The monomer–dimer gas on the quartz net

The infinite quartz net has sites A, B and C in each cell (r₁,r₂,r₃). The bonds are A–B, A–B(−1,0,0), A–C(−1,0,−1), A–C(0,−1,−1), B–C, B–C(0,−1,0) and their translates, where a bare letter means cell 0. Dimers cover bonds, no two sharing a site, with activity z = 1. Bound the pressure p = lim (ln Z)/N per site.

Bounds are rounded outwards (lower ones down, upper ones up). Gaps and percentages come from the printed numbers.

By Heilmann–Lieb the matching polynomial's roots are real, with squares x ≤ 4(4 − 1) = 12. So p is the mean of g(x) = ½ ln(1 + x), whose derivatives alternate in sign. By Godsil, ⟨xᵏ⟩ counts closed walks of length 2k on the tree of self-avoiding paths.

From any site, the paths of 1, 2, … steps number 4, 12, 36, 108, 324, and the closed walks of 2, 4, … steps 4, 4² + 4×3 = 28, 4³ + 2×4×12 + 4×3² + 36 = 232, then 2092 and 19864.
With three rings of 6 bonds per cell, the mean first departs from that on the tree of all non-reversing paths at k = 6: 195352 − 12×3/3 = 195340.

For k = 0, 1, …, the moments mₖ = ⟨xᵏ⟩ begin 1, 4, 28, 232, 2092, 19864, 195340, 1970392. The means of (12 − x)xᵏ begin 8, 20, 104, 692, 5240, 43028.

A Gauss, Radau or Lobatto rule replaces the spectrum by a few weighted nodes with the same moments up to order K, fixing none, one or both ends of x's range as nodes. The others are the roots of a polynomial that is orthogonal under the weight which vanishes at those ends. The rule integrates a Hermite interpolant of g, whose remainder has one sign, so rules with a node at 0 give lower bounds and the others upper bounds.
K = 1: Lobatto gives (2/3) g(0) + (1/3) g(12), so p ≥ 0.427.
   Gauss gives g(4), so p ≤ 0.805.
K = 2: Radau gives (3/7) g(0) + (4/7) g(7), so p ≥ 0.594.
   Radau gives (16/19) g(5/2) + (3/19) g(12) ≈ 0.5275 + 0.2025, so p ≤ 0.730.
K = 3: Lobatto gives (9/26) g(0) + (125/221) g(26/5) + (3/34) g(12) ≈ 0 + 0.516 + 0.113, so p ≥ 0.629.
   Gauss, from the roots of x² − 10x + 12, gives 0.6387 g(5 − √13) + 0.3613 g(5 + √13) ≈ 0.279 + 0.409, so p ≤ 0.688.
K = 4: Radau, from the roots of x² − 13x + 33, gives (3/11) g(0) + 0.4832 g((13 − √37)/2) + 0.2441 g((13 + √37)/2) ≈ 0 + 0.361 + 0.287, so p ≥ 0.648.
   Radau, from the roots of x² − 8x + 7, gives (6/11) g(1) + (2/5) g(7) + (3/55) g(12) ≈ 0.189 + 0.416 + 0.070, so p ≤ 0.675.
K = 5: Lobatto, from the roots of 7x² − 76x + 153, gives (4/17) g(0) + 0.43474 g((38 − √373)/7) + 0.29382 g((38 + √373)/7) + (3/83) g(12) ≈ 0 + 0.2826 + 0.3258 + 0.0464, so p ≥ 0.654.
   Gauss, from the roots of x³ − 16x² + 63x − 36, gives 0.4531 g(0.6857) + 0.3741 g(5.181) + 0.1728 g(10.13) ≈ 0.1183 + 0.3407 + 0.2082, so p ≤ 0.668.
K = 6: Radau, from the roots of 27x³ − 512x² + 2741x − 3612, gives (60/301) g(0) + 0.37700 g(1.9631) + 0.29605 g(6.4744) + 0.127610 g(10.5255) ≈ 0 + 0.20476 + 0.29775 + 0.15598, so p ≥ 0.6584.
   Radau, from the roots of 9x³ − 124x² + 407x − 184, gives 0.4016 g(0.5363) + 0.35190 g(4.2305) + 0.22144 g(9.0110) + (15/599) g(12) ≈ 0.08622 + 0.29111 + 0.25506 + 0.03212, so p ≤ 0.6646.

Gaps are relative to the last row's midpoint, p ≈ 0.661, and some odd K are skipped.
K | p ≥ | p ≤ | gap/p
6 | 0.6584 | 0.6646 | 0.94%
7 | 0.6598 | 0.6629 | 0.47%
8 | 0.6606 | 0.6622 | 0.24%
10 | 0.66122 | 0.66162 | 0.061%
12 | 0.66136 | 0.66147 | 0.017%
14 | 0.661398 | 0.661428 | 0.0045%
16 | 0.6614084 | 0.6614167 | 0.0013%
These rules and 16 exact moments took 3 s. The Mayer series begins 2 − 7 + 116/3 − 523/2 ≈ −227.8, with growing terms. Over a range of z, K = 8 gives:
z | p ≥ | p ≤
1/4 | 0.300101 | 0.300113
1/2 | 0.46016 | 0.46036
1 | 0.6606 | 0.6622
2 | 0.8946 | 0.9017
4 | 1.152 | 1.174
10 | 1.516 | 1.574

The covered share of the sites is ρ = ⟨zx/(1 + zx)⟩. Its derivatives in x alternate too, and the rules without the top node are Padé approximants. These are the first few.
ρ ≤ 4z/(1 + 4z) = 0.8000
ρ ≥ 4z/(1 + 7z) = 0.5000
ρ ≤ (4z + 12z²)/(1 + 10z + 12z²) ≤ 0.6957
ρ ≥ (4z + 24z²)/(1 + 13z + 33z²) ≥ 0.5957
ρ ≤ (4z + 36z² + 36z³)/(1 + 16z + 63z² + 36z³) ≤ 0.6552
K = 16 gives 0.634807 ≤ ρ ≤ 0.634887. The Bethe approximation, which ignores rings, gives p ≈ 0.661355, and that lies 0.0081% of p below the lower bound. As z → ∞, the upper rule for ½⟨ln x⟩ puts the entropy of close-packed dimers at most 0.3229 per site, where the Brègman–Kahn–Lovász bound ln(4!)/8 is 0.3973.